Beyond T2 with three-electron density matrices: 1,2,4-triazine (C₃H₃N₃), (6e, 6o)

The model geometry is planar Cs, with these bond lengths in Å: C1–C2 1.40; C1–N3 1.32; C2–N1 1.32; N1–N2 1.30; C3–N2 1.32; C3–N3 1.33; C1–H1 1.08; C2–H2 1.08; C3–H3 1.08. Angles: N3–C1–C2 120°, N1–C2–C1 121°, C3–N3–C1 115°, H1–C1–C2 123°, H2–C2–C1 123°, H3–C3–N3 117°. H is the Coulomb Hamiltonian of 6 electrons in the 6 natural orbitals of a ¹A′ CASSCF/cc-pVDZ solution, with 18 inner orbitals (16 a′, 2 a″) kept full. This finite model is defined by its integrals in double precision, and its lower bounds say nothing about the continuum.

Orbitals (Cs labels; main atomic weights):
1 (a′): σ(C2–N1, C2–H2); H2 1s 34%, C2 2p 25%, C2 2s 25%
2 (a′): σ(C2–N1); C2 2p 44%, N1 2p 40%
3 (a″): π(C2–N1); N1 2p 45%, C2 2p 43%
4 (a″): π*(C2–N1); N1 2p 44%, C2 2p 41%
5 (a′): σ*(C2–N1); N1 2p 26%, C2 2s 26%, C2 2p 26%
6 (a′): σ*(C2–H2); H2 1s 53%, C2 2p 31%

The determinant Φ with occupations |222000⟩ lies at −278.6619 hartree. E is H's lowest singlet eigenvalue, in millihartree (mEh) from there, and −E will be called the correlation energy. How much of the gap that the two-electron conditions leave do the four three-electron conditions close, and which of them matter?

Energy bounds are rounded outwards (lower ones down, upper ones up). The gaps and percentages that follow come from the printed numbers.

⟨H⟩ is linear in the one- and two-electron density matrices (the moments), so its minimum under conditions that every state obeys is a lower bound, here certified in interval arithmetic. The minimizing moments are called the optimum. With annihilators a, occupations n = a†a and their total N, ⟨B†B⟩ ≥ 0 for any linear combination B of monomials aa (D), a†a† (Q) or a†a (G). For aaa (T1) or a†aa (T2), the three-electron terms cancel in ⟨B†B + BB†⟩ ≥ 0. The moments are spin-invariant, and obey the sum rules ⟨X(N − 6)⟩ = ⟨XS_z⟩ = 0 for X = 1 or a†a.

Full CI (95 ¹A′ functions) gives a state Ψ with the leading weights |222000⟩ 0.957, |220200⟩ 0.017, |211110⟩ 0.0081, |022002⟩ 0.0036, |202020⟩ 0.0030, |112002⟩ 0.0027. Ψ proves E ≤ −73.2862 and is numerically exact, so a lower bound's gap to that is its own slack. With two-electron moments alone:
conditions | E ≥ | gap | gap over −E | seconds
DQG | −77.23 | 3.9438 | 5.4% | 0.09
DQG+T1 | −74.225 | 0.9388 | 1.3% | 0.2
DQG+T1+T2 | −73.4638 | 0.1776 | 0.24% | 0.7

T1 and T2 each ask only that a sum of two squares be positive. With three-electron moments as further unknowns, each square can be held positive alone: ⟨B†B⟩ ≥ 0 for B of type aaa (D3) and a†a†a† (Q3), which add up to T1, and a†aa (E3) and a†a†a (F3), which add up to T2. The sum rules, now also with X = a†a†aa, tie the 20 electron triples to the 15 pairs. The unknowns grow from 204 to 1,579, and the new conditions are matrices of these sizes, by spatial symmetry.
operators | a′ | a″
D3, Q3, spin 1/2 | 36 | 34
D3, Q3, spin 3/2 | 8 | 12
E3, F3, spin 1/2 | 112 | 104
E3, F3, spin 3/2 | 44 | 46

Each line below adds some of them to DQG+T1+T2. An eigenvalue is the least value of a condition's mean square over B with coefficients of norm 1, and the last column has those below −10⁻⁵ of the conditions left out, at the optimum found. That optimum is uncertified. Its three-electron moments do not enter ⟨H⟩ and need not be unique, so one violated inequality can sometimes be mended at no cost, even where the whole condition cannot.
added | E ≥ | gap over −E | share of the DQG+T1+T2 gap closed | seconds | eigenvalues
D3 and Q3 | −73.4637 | 0.24% | 0.1% | 4.4 | E3 −0.0010, F3 −0.0011
E3 | −73.2959 | 0.013% | 95% | 5.2 | Q3 −0.00011, F3 −0.00017
F3 | −73.2967 | 0.014% | 94% | 5.1 | D3 −0.00014, E3 −0.00022
E3 and F3 | −73.2881 | 0.0026% | 99% | 6.4 | –
all four | −73.2880 | 0.0025% | 99% | 7.2 | –

With D3 and Q3, the optimum violates F3, for example on orbitals 1 [σ(C2–N1, C2–H2)], 2 [σ(C2–N1)], 3 [π(C2–N1)], 4 [π*(C2–N1)] and 6 [σ*(C2–H2)]. Take B₁ = a†₄↑a†₆↑a₃↓, B₂ = a†₂↑a†₄↑a₄↓ and B₃ = a†₁↑a†₄↑a₄↓.
rounded mean of | Ψ | optimum
B₁†B₁ = n₃↓(1−n₄↑)(1−n₆↑) = n₃↓ − n₃↓n₄↑ − n₃↓n₆↑ + n₃↓n₄↑n₆↑ | 0.962918 | 0.962738
B₂†B₂ = (1−n₂↑)(1−n₄↑)n₄↓ | 0.002852 | 0.002946
B₃†B₃ = (1−n₁↑)(1−n₄↑)n₄↓ | 0.000797 | 0.000759
B₁†B₂ = −(1−n₄↑)a†₂↑a†₃↓a₆↑a₄↓ | 0.015628 | 0.015830
B₁†B₃ = −(1−n₄↑)a†₁↑a†₃↓a₆↑a₄↓ | 0.012753 | 0.013027
B₂†B₃ = −(1−n₄↑)n₄↓a†₁↑a₂↑ | −0.001011 | −0.001086
For B = B₁ − 19B₂ − 39B₃, the last column gives ⟨B†B⟩ = 0.962738 + 361×0.002946 + 1521×0.000759 − 38×0.015830 − 78×0.013027 − 1482×0.001086 = −0.046415, against 0.117827 in Ψ. T2 lets this pass, because the optimum's ⟨BB†⟩ is about 10, which makes up for it. Imposing this 3×3 block alone gains next to nothing.

The optima can be compared with Ψ. In this selection, n with no arrow counts both spins, and S is an orbital's spin.
rounded mean of | Ψ | all four | DQG+T1+T2 | DQG
n₁ | 1.983 | 1.983 | 1.983 | 1.981
n₂ | 1.978 | 1.978 | 1.978 | 1.977
n₃ | 1.952 | 1.952 | 1.952 | 1.948
n₄ | 0.048 | 0.048 | 0.048 | 0.053
n₅ | 0.021 | 0.021 | 0.022 | 0.022
n₆ | 0.017 | 0.017 | 0.018 | 0.019
a†₄↑a†₄↓a₃↓a₃↑ | −0.132 | −0.132 | −0.132 | −0.139
a†₆↑a†₆↓a₁↓a₁↑ | −0.061 | −0.061 | −0.061 | −0.065
a†₅↑a†₅↓a₂↓a₂↑ | −0.056 | −0.056 | −0.056 | −0.059
S₃·S₄ | −0.007 | −0.007 | −0.007 | −0.006
S₂·S₅ | −0.005 | −0.005 | −0.005 | −0.006

So −73.2880 ≤ E ≤ −73.2862. The three-electron conditions divide the gap by about 0.1776/0.0018 = 99, for 10 times the run time.